Counting the levels of the attractive Hellmann potential

In the continuum in three dimensions, H = −½∇² + V(r) in atomic units, with V(r) = −(1 + 0.5e^(−5r))/r. For E = −0.008, −0.014 and −0.03, limit the number N(ℓ) of levels below E with angular momentum ℓ, and the total Σ(2ℓ + 1)N(ℓ).

Limits and their constants are rounded outwards to the digits shown (lower ones down, upper ones up), before being turned into whole counts; bounds on q may have an extra margin. The tables' limits and the percentages come from the printed numbers.

In t = ln r, N(ℓ) counts the levels of −d²/dt² − q below −λ², where λ = ℓ + ½ and q = r²(E − V)/0.5. At E = −0.008, q = r(2 − 0.016r + e^(−5r)), which peaks at r ≈ 62 and vanishes at 125. As q ≤ 62.51 ≤ 8.5², only ℓ ≤ 7 can count (Hardy). Each nodal interval needs its own share of ∫q₊^p dt, where q₊ = max(q, 0) (Bargmann for p = 1, otherwise Glaser–Martin–Grosse–Thirring):
∫q₊ dt ≈ 125.20, times 1/2, gives N ≤ 62.61/λ
∫q₊² dt ≈ 5208.5, times 3/16, gives N ≤ 976.6/λ³
∫q₊⁴ dt ≈ 1.3951×10⁷, times 945/8192, gives N ≤ 1610000/λ⁷
∫√q₊ dt ≈ 25.096, times 2/π, gives N ≤ 15.98, as V is monotonic (Calogero–Cohn)
Solvable wells in t, with y ∝ r^b, give both limits. Morse's c + A(2y − y²) has ⌈(√A − √(λ² − c))/|b| − ½⌉ levels. A negative count means none. Interval arithmetic proves:
(a) Aimed at ℓ = 0, y = r/62 allows q ≥ 62(2y − y²), so N ≥ ⌈7.374 − λ⌉.
(b) Aimed at ℓ = 5, y = r/62 allows q ≤ 1.99 + 61(2y − y²), so N ≤ ⌈7.311 − √(λ² − 1.99)⌉ for λ² > 1.99.
(c) Aimed at ℓ = 0, y = r/68 allows q ≤ 0.15 + 67(2y − y²), so N ≤ ⌈7.686 − √(λ² − 0.15)⌉.
The table has the three integral limits that depend on λ, which are to be rounded down, and the lettered ones, which are to be rounded up. Then come the range that all the limits prove, Calogero and Cohn's included, and the true N from a validated node count.
ℓ | p=1 | p=2 | p=4 | (a) | (b) | (c) | proved | N
0 | 125.3 | 7820 | 207000000 | 6.87 | none | 7.37 | 7–8 | 7
1 | 41.8 | 290 | 94300 | 5.87 | 6.81 | 6.24 | 6–7 | 6
2 | 25.1 | 62.6 | 2640 | 4.87 | 5.25 | 5.22 | 5–6 | 5
3 | 17.9 | 22.8 | 251 | 3.87 | 4.11 | 4.21 | 4–5 | 4
4 | 13.92 | 10.8 | 43.1 | 2.87 | 3.04 | 3.21 | 3–4 | 3
5 | 11.4 | 5.87 | 10.6 | 1.87 | 1.995 | 2.20 | 2 | 2
6 | 9.64 | 3.56 | 3.29 | 0.87 | 0.97 | 1.20 | 1 | 1
7 | 8.35 | 2.32 | 1.21 | −0.13 | −0.05 | 0.20 | 0 | 0
The total, 140, is bracketed by 7 + 18 + 25 + 28 + 27 + 22 + 13 = 140 and 8 + 21 + 30 + 35 + 36 + 22 + 13 = 165. For ℓ ≤ 7, Bargmann alone allows 967, and all the integrals 439. Numerically, as λ rises from ½, N drops at λ ≈ 1.41, 2.41, 3.41, 4.41, 5.41, 6.41 and 7.41. These have Σλ ≈ 30.87 and Σλ³ ≈ 970.8, which are 49% and 99% of their Lieb–Thirring limits, 62.61 and 976.6.

At E = −0.014, q = r(2 − 0.028r + e^(−5r)), which peaks at r ≈ 36 and vanishes at 71.4. As q ≤ 35.72 ≤ 6.5², only ℓ ≤ 5 can count. The integrals are about 71.629, 1700.85, 1487500 and 19.034, so N ≤ 35.82/λ, 319.0/λ³, 171600/λ⁷ and 12.12.
(a) Aimed at ℓ = 4, y = r/36 allows q ≥ −1.41 + 37(2y − y²), so N ≥ ⌈5.582 − √(λ² + 1.41)⌉.
(b) Aimed at ℓ = 0, y = r/33 allows q ≥ 33(2y − y²), so N ≥ ⌈5.244 − λ⌉.
(c) Aimed at ℓ = 0, y = r/36 allows q ≤ 0.08 + 36(2y − y²), so N ≤ ⌈5.500 − √(λ² − 0.08)⌉.
ℓ | p=1 | p=2 | p=4 | (a) | (b) | (c) | proved | N
0 | 71.7 | 2560 | 22000000 | 4.29 | 4.74 | 5.09 | 5–6 | 6
1 | 23.9 | 94.6 | 10100 | 3.66 | 3.74 | 4.03 | 4–5 | 4
2 | 14.4 | 20.5 | 282 | 2.81 | 2.74 | 3.02 | 3–4 | 3
3 | 10.3 | 7.45 | 26.7 | 1.88 | 1.74 | 2.02 | 2–3 | 2
4 | 7.96 | 3.51 | 4.60 | 0.92 | 0.74 | 1.01 | 1–2 | 1
5 | 6.52 | 1.92 | 1.13 | −0.05 | −0.26 | 0.01 | 0–1 | 0
The total, 56, is bracketed by 5 + 12 + 15 + 14 + 9 = 55 and 6 + 15 + 20 + 21 + 18 + 11 = 91.

At E = −0.03, q = r(2 − 0.06r + e^(−5r)), which peaks at r ≈ 17 and vanishes at 33.3. As q ≤ 16.67 ≤ 4.5², only ℓ ≤ 3 can count. The integrals are about 33.533, 370.54, 70547 and 13.085, so N ≤ 16.77/λ, 69.48/λ³, 8139/λ⁷ and 8.34.
(a) Aimed at ℓ = 2, y = r/17 allows q ≥ −1.52 + 18(2y − y²), so N ≥ ⌈3.742 − √(λ² + 1.52)⌉.
(b) Aimed at ℓ = 0, y = r/15 allows q ≥ 15(2y − y²), so N ≥ ⌈3.372 − λ⌉.
(c) Aimed at ℓ = 0, y = r/17 allows q ≤ 0.08 + 17(2y − y²), so N ≤ ⌈3.624 − √(λ² − 0.08)⌉.
ℓ | p=1 | p=2 | p=4 | (a) | (b) | (c) | proved | N
0 | 33.6 | 556 | 1050000 | 2.41 | 2.87 | 3.22 | 3–4 | 4
1 | 11.2 | 20.6 | 477 | 1.80 | 1.87 | 2.16 | 2–3 | 3
2 | 6.71 | 4.45 | 13.4 | 0.95 | 0.87 | 1.15 | 1–2 | 2
3 | 4.80 | 1.63 | 1.27 | 0.03 | −0.13 | 0.14 | 1 | 1
The total, 30, is bracketed by 3 + 6 + 5 + 7 = 21 and 4 + 9 + 10 + 7 = 30.

Where the rounded working above lands on a short decimal, the bound is taken one unit further out, to allow for the digits not shown.